Delsarte–Yudin bounds for 19 particles on the sphere S³ with the double-Gaussian potential exp(−0.6r²) − 0.25 exp(−0.15r²)

N = 19 classical particles lie on the unit sphere in ℝ⁴, and r is the chord between two. The energy E sums exp(−0.6r²) − 0.25 exp(−0.15r²) over all 171 pairs, and E₀ is its minimum. Particles may coincide.

Bounds, including those on the energy's second difference in N, are rounded outwards (lower ones down, upper ones up). Gaps and the slack on the trial come from the printed bounds.

Write exp(−0.6r²) − 0.25 exp(−0.15r²) as f(t), with t = x·y = 1 − r²/2. The zonal polynomials of S³ are P₁ = t, P₂ = (4t² − 1)/3, P₃ = 2t³ − t, P₄ = (16t⁴ − 12t² + 1)/5, P₅ = (16t⁵ − 16t³ + 3t)/3, … By the addition theorem, each structure factor S_k = 1 + (2/19) Σ_pairs P_k(t) is a sum of squares. For h = Σ c_k P_k,
E = 180.5 c₀ − 9.5 h(1) + Σ_pairs (f − h) + 9.5 Σ_(k≥1) c_k S_k,
so E₀ ≥ 180.5 c₀ − 9.5 h(1) if h ≤ f and c₁, c₂, … ≥ 0. Numerically f = 0.171 + 0.351 P₁ + 0.172 P₂ + 0.0462 P₃ + 0.00861 P₄ + 0.00123 P₅ + 0.000143 P₆ + (1.39×10⁻⁵) P₇ + (1.17×10⁻⁶) P₈ + … No coefficient with 1 ≤ k ≤ 20 is below −10⁻⁵.

Linear programs find h, and interval arithmetic proves h ≤ f. The dual optimum (uncertified) gives a particle w partners at each contact point t, and its first negative S_k shows the least degree worth trying next.
degree | t (w) with w ≥ 0.01 | f(t) | lower bound | next S_k ≤ −0.002 (k ≤ 20) | seconds
1 | −0.056 (18) | 0.099 | 17.03 | S₂ = −4.9 | 0.05
2 | −1 (3.4), 0.162 (14.6) | −0.046, 0.171 | 22.32 | S₃ = −4.6 | 0.05
3 | −0.563 (8), 0.349 (10) | −0.003, 0.252 | 23.7547 | S₄ = −1.4 | 0.07
4 | −1 (0.9), −0.424 (8.4), 0.393 (8.7) | −0.046, 0.018, 0.274 | 23.8351 | S₇ = −0.19 | 0.06
7 | −0.989 (0.94), −0.42 (8.3), 0.394 (8.7) | −0.046, 0.019, 0.275 | 23.8353 | – | 0.06

The best of 300 descents has, numerically, 19 inequivalent sites, with t from −0.812 to 0.567. Its S_k start 0, 7.4×10⁻⁶, 3.3×10⁻⁵, 0.0049, 1.7, 1.9, 1.2, 0.22. Its verified energy gives 23.8353 ≤ E₀ ≤ 23.8472. Random positions average 29.321, so the correlation energy (the amount that the upper bound saves) is 5.474. Relative to the correlation energy, the gap is 125% at degree 1, 28% at 2, 1.7% at 3, 0.22% at 4 and 0.22% at 7.

A short certificate is exactly
h = 0.171015 + 0.34959 P₁ + 0.16942 P₂ + 0.04384 P₃ + 0.00651 P₄,
with h ≤ f proved on 9 subintervals. It has h(1) = 0.740375 against f(1) = 0.75, so E₀ ≥ 23.8346. Its slack on the trial is 0.0126. From unrounded values, the S_k supply 2.6% of that, including S₄ (2.4%). The table shares out the rest, assigning the trial's pairs to the nearest local minimum of f − h.
t | P₁, P₂, P₃, P₄ | f | h | pairs | share of slack
−1 | −1, 1, −1, 1 | −0.046485 | −0.046485 | 19 | 28.0%
−0.423 | −0.423, −0.095, 0.272, −0.127 | 0.018168 | 0.018165 | 63 | 13.5%
0.393 | 0.393, −0.127, −0.272, −0.094 | 0.274301 | 0.274298 | 89 | 55.9%

The same h gives E₀ ≥ 0.0855075N² − 0.3701875N for every N.
N | lower | upper
17 | 18.4184 | 18.4290
18 | 21.0410 | 21.0521
19 | 23.8346 | 23.8472
20 | 26.7992 | 26.8101
21 | 29.93487 | 29.94247
With the best bounds for 19, this puts E₀(20) − 2E₀(19) + E₀(18) between 0.145 and 0.192.